Handy–Bessis bounds for the well x⁶ + x⁴

A particle on the whole line has H = ½p² + V, with V = x⁶ + x⁴ and ħ = m = 1. Bound the lowest level, E₀.

Bounds, including derived ones, are rounded outwards (lower ones down, upper ones up). Widths come from the printed numbers.

The lowest state has no node, so μₜ = ∫xᵗψ dx are the moments of a positive measure. For a test function h, (H − E)h = R with
  R = −0.5h″ + (x⁶ + x⁴ − E)h.
At E = E₀, ∫Rψ dx = 0. Taking h = xᵗ for even t gives
  μₜ₊₆ + μₜ₊₄ − Eμₜ − 0.5t(t − 1)μₜ₋₂ = 0
With μ₀ = 1, in terms of E, μ₂ and μ₄,
  μ₆ = E − μ₄
  μ₈ = 1 − E + Eμ₂ + μ₄
  μ₁₀ = −1 + E + 6μ₂ − Eμ₂ − μ₄ + Eμ₄
  μ₁₂ = 1 − E + E² − 6μ₂ + Eμ₂ + 16μ₄ − 2Eμ₄
  μ₁₄ = −1 + 30E − 2E² + 6μ₂ − Eμ₂ + E²μ₂ − 44μ₄ + 3Eμ₄

Their Hankel matrix must be positive. For instance,
  μ₂μ₆ − μ₄² = Eμ₂ − μ₂μ₄ − μ₄² ≥ 0
  μ₄μ₈ − μ₆² = −E² + μ₄ + Eμ₄ + Eμ₂μ₄ ≥ 0
Where that fails, some h has R > 0, which the integral above forbids at E₀. At E = 0.7,
  h = x⁴ − 4.5x² + 5.8
  h″ = 12x² − 9
  R = x¹⁰ − 3.5x⁸ + 1.3x⁶ + 5.1x⁴ − 2.85x² + 0.44
R is positive, with minimum 0.051 at x ≈ ±0.526. As h > 0 too, the local energy E + R/h exceeds E, and E₀ > 0.7 (Barta).
At E = 1,
  h = x⁶ − 10x⁴ + 34x² − 35
  h″ = 30x⁴ − 120x² + 68
  R = x¹² − 9x¹⁰ + 24x⁸ − 2x⁶ − 40x⁴ + 26x² + 1
R is positive, with minimum 0.91 at x ≈ ±1.03. Here h changes sign at x ≈ ±1.36. Kept only where h < 0, so that hR < 0, the test function is a trial state of energy below E, so E₀ < 1.
The table has the best bounds found as more moments are used, each with an exactly checked h. Diagonalization guides the search for E. The interval's width is relative to the first excitation energy, E₁ − E₀ ≈ 2.23.

moments up to | largest parity block | E₀ | width | seconds
x⁶ | 2 | ≥ −0.1 | — | 0.01
x⁸ | 3 | ≥ −0.1 | — | 0.01
x¹⁰ | 3 | ≥ 0.72 | — | 0.02
x¹² | 4 | [0.73, 0.95] | 0.099 | 0.02
x¹⁴ | 4 | [0.73, 0.860] | 0.058 | 0.02
x¹⁶ | 5 | [0.820, 0.860] | 0.018 | 0.02
x²⁰ | 6 | [0.821, 0.8305] | 0.0043 | 0.02
x²⁴ | 7 | [0.82823, 0.82896] | 3.3×10⁻⁴ | 0.03
x²⁸ | 8 | [0.828521, 0.82862] | 4.4×10⁻⁵ | 0.04
x³² | 9 | [0.828522, 0.8285401] | 8.1×10⁻⁶ | 0.04
x⁴⁰ | 11 | [0.82853648, 0.82853667] | 8.5×10⁻⁸ | 0.07

Any positive factor may multiply both the measure and the test function, which changes the recursion. With moments up to x¹², and factors scaled to the diagonalized state's size:

factor | E₀ | width
exp(−0.5x²) | [0.804, 1.03] | 0.10
exp(−x²) | [0.76, 0.873] | 0.051
exp(−3x²) | [0.781, 1.09] | 0.14
exp(−0.4x⁴) | ≤ 2.8 | —
exp(−x⁴) | ≤ 1.04 | —
exp(−3x⁴) | ≤ 1.4 | —

With the factor exp(−x²),
  R = −0.5h″ + 2xh′ + (x⁶ + x⁴ − 2x² + 1 − E)h
  μₜ₊₆ + μₜ₊₄ − 2μₜ₊₂ + [(2t + 1) − E]μₜ − 0.5t(t − 1)μₜ₋₂ = 0
At E = 0.82,
  h = x⁸ − 1.9x⁶ − 5x⁴ + 4.3x² + 24.13
  h′ = 8x⁷ − 11.4x⁵ − 20x³ + 8.6x
  h″ = 56x⁶ − 57x⁴ − 60x² + 8.6
  R = x¹⁴ − 0.9x¹² − 8.9x¹⁰ + 19.28x⁸ − 12.712x⁶ + 3.13x⁴ − 0.286x² + 0.0434
R is positive, with minimum 0.013 at x ≈ ±0.680. Also h > 0, so E₀ > 0.82.
At E = 0.9,
  h = x⁴ − 0.5x² − 3.3
  h′ = 4x³ − x
  h″ = 12x² − 1
  R = x¹⁰ + 0.5x⁸ − 5.8x⁶ + 5.8x⁴ − 1.45x² + 0.17
R is positive, with minimum 0.063 at x ≈ ±0.406. Here h changes sign at x ≈ ±1.44, so E₀ < 0.9.

moments up to | E₀ with this factor | width | seconds
x⁶ | ≥ 0.36 | — | 0.009
x⁸ | [0.57, 1.4] | 0.37 | 0.01
x¹⁰ | [0.57, 0.873] | 0.14 | 0.02
x¹² | [0.76, 0.873] | 0.051 | 0.02
x¹⁴ | [0.821, 0.872] | 0.023 | 0.02
x¹⁶ | [0.821, 0.8323] | 0.0051 | 0.02
x²⁰ | [0.82834, 0.8300] | 7.4×10⁻⁴ | 0.03
x²⁴ | [0.82835, 0.828563] | 9.6×10⁻⁵ | 0.03
x²⁸ | [0.828530, 0.828553] | 1.0×10⁻⁵ | 0.04
x³² | [0.8285354, 0.8285373] | 8.5×10⁻⁷ | 0.05
x⁴⁰ | [0.82853650, 0.82853654] | 1.8×10⁻⁸ | 0.07

Perturbation theory about the oscillator 2x², whose lowest state is exp(−x²), multiplies that state by 1 + h₁ + h₂ + …, with
  h₁ = (15x² − 54x⁴ − 16x⁶)/192
  h₂ = (164475x² + 110025x⁴ + 54300x⁶ + 31620x⁸ + 10944x¹⁰ + 1280x¹²)/368640
Its partial sums, of the terms as rounded, compare with the best bounds on E₀ as follows.

order | energy term | sum | (sum − nearer bound)/(E₁ − E₀)
0 and 1 | 59/64 ≈ 0.9219 | 0.9219 | 0.042
2 | −3655/8192 ≈ −0.4462 | 0.4757 | −0.16
3 | ≈ 3.0508 | 3.5265 | 1.2
4 | ≈ −36.9484 | −33.4219 | −15

Let E* be the lowest level for odd states. With test functions x exp(−x²) h,
  R = −0.5h″ + (2x − x⁻¹)h′ + (x⁶ + x⁴ − 2x² + 3 − E)h
  μₜ₊₆ + μₜ₊₄ − 2μₜ₊₂ + [(2t + 3) − E]μₜ − 0.5t(t + 1)μₜ₋₂ = 0
  μ₆ = −3 + E + 2μ₂ − μ₄
  μ₈ = 6 − E − 9μ₂ + Eμ₂ + 3μ₄
  μ₁₀ = −12 + 3E + 23μ₂ − Eμ₂ − 16μ₄ + Eμ₄
At E = 2.95,
  h = x⁶ − 4.6x⁴ + 17
  h′ = 6x⁵ − 18.4x³
  h″ = 30x⁴ − 55.2x²
  R = x¹² − 3.6x¹⁰ − 6.6x⁸ + 38.25x⁶ − 41.03x⁴ + 12x² + 0.85
R is positive, with minimum 0.14 at x ≈ ±0.875. Also h > 0, so E* > 2.95.
At E = 3.17,
  h = x⁸ − 14x⁶ + 60x⁴ − 184
  h′ = 8x⁷ − 84x⁵ + 240x³
  h″ = 56x⁶ − 420x⁴ + 720x²
  R = x¹⁴ − 13x¹² + 44x¹⁰ + 103.83x⁸ − 505.62x⁶ + 579.8x⁴ − 232x² + 31.28
R is positive, with minimum 1.1 at x ≈ ±0.567. Here h changes sign at x ≈ ±1.55, so E* < 3.17.
Moments up to x⁴⁰ put E* in [3.06208982, 3.06208994], and E* − E₀ in [2.23355328, 2.23355344].